Anticommutation bounds for the Kitaev–Γ model on a triangular trapezohedron

With Pauli matrices X, Y, Z on 8 sites, H is the sum of
−XᵢXⱼ − YᵢZⱼ − ZᵢYⱼ on i–j = 1–7, 2–3, 4–5, 6–8
−YᵢYⱼ − XᵢZⱼ − ZᵢXⱼ on i–j = 1–2, 3–7, 4–8, 5–6
−ZᵢZⱼ − XᵢYⱼ − YᵢXⱼ on i–j = 1–6, 2–8, 3–4, 5–7
Bound its lowest eigenvalue E₀.

Bounds, including those on the stars' eigenvalues, are rounded outwards (lower ones down, upper ones up). Percentages come from the printed bounds.

The 36 terms alone give E₀ ≥ −36×1 = −36. If strings P anticommute in pairs, (Σ cP)² = Σ c². Split H into such groups, and add up their minima:
  −X₁X₇ − Y₁Y₂ − Z₁Z₆ ≥ −√3
  −Y₁Z₇ − Z₁X₂ − X₁Y₆ ≥ −√3
  −Z₁Y₇ − X₁Z₂ − Y₁X₆ ≥ −√3
  −X₂X₃ − Y₃Y₇ − Z₃Z₄ ≥ −√3
  −Y₂Z₃ − X₃Z₇ − Y₃X₄ ≥ −√3
  −Z₂Y₃ − Z₃X₇ − X₃Y₄ ≥ −√3
  −X₄X₅ − Z₅X₆ − Y₅X₇ ≥ −√3
  −Y₄Z₅ − Y₅Y₆ − X₅Y₇ ≥ −√3
  −Z₄Y₅ − X₅Z₆ − Z₅Z₇ ≥ −√3
  −X₆X₈ − Y₄Y₈ − Z₂Z₈ ≥ −√3
  −Y₆Z₈ − Z₄X₈ − X₂Y₈ ≥ −√3
  −Z₆Y₈ − X₄Z₈ − Y₂X₈ ≥ −√3
So E₀ ≥ −12×√3 ≥ −20.785.

Or split H into stars, each with half of each of one site's bonds. Their lowest eigenvalues are at least −2.501 for {1…8}, so E₀ ≥ −20.008.

From above, take a stabilizer state with Z₁Z₆ = X₁Y₆ = Z₂Z₈ = X₂Y₈ = Z₃Z₄ = X₃Y₄ = Z₅Z₇ = X₅Y₇ = +1. Then Y₁X₆ = Z₁Z₆·X₁Y₆ = +1, Y₂X₈ = Z₂Z₈·X₂Y₈ = +1, Y₃X₄ = Z₃Z₄·X₃Y₄ = +1 and Y₅X₇ = Z₅Z₇·X₅Y₇ = +1. The other 24 terms average 0, as each anticommutes with one of these (X₁X₇ with Z₁Z₆, Y₁Z₇ with Z₁Z₆, Z₁Y₇ with X₁Y₆, X₂X₃ with Z₂Z₈, Y₂Z₃ with Z₂Z₈, Z₂Y₃ with X₂Y₈, X₄X₅ with Z₃Z₄, Y₄Z₅ with Z₃Z₄, …). So E₀ ≤ −12×1 = −12.

Diagonalization certifies −18.50243 ≤ E₀ ≤ −18.50242. Relative to that upper bound, the groups are 12% off, the stars 8.1% and the stabilizer state 35%. A moment bound minimizes ⟨H⟩ requiring only ⟨O†O⟩ ≥ 0, for O in the span of 1 and:
  the 24 single Paulis (39 moments after symmetry): E₀ ≥ −33.857, 83% off
  the 36 terms, knowing only which anticommute (Lovász): E₀ ≥ −20.785, 12% off
  the terms, with their true products (68 moments): E₀ ≥ −20.370, 10% off
  + all strings on a site or bond (435 moments, 0.7 s): E₀ ≥ −18.959, 2.5% off
  + products of touching terms (1074 moments, 11 s): E₀ ≥ −18.517, 0.079% off
  + products of any two terms (2413 moments, 160 s): E₀ ≥ −18.50243, <0.001% off

Uncertified means of each type of term:
term | Lovász | last relaxation | a ground state
XX | 0.577 | 0.469 | 0.469
YZ | 0.577 | 0.469 | 0.469
ZY | 0.577 | 0.469 | 0.469
YY | 0.577 | 0.469 | 0.469
XZ | 0.577 | 0.469 | 0.469
ZX | 0.577 | 0.469 | 0.469
ZZ | 0.577 | 0.604 | 0.604
XY | 0.577 | 0.604 | 0.604
YX | 0.577 | 0.604 | 0.604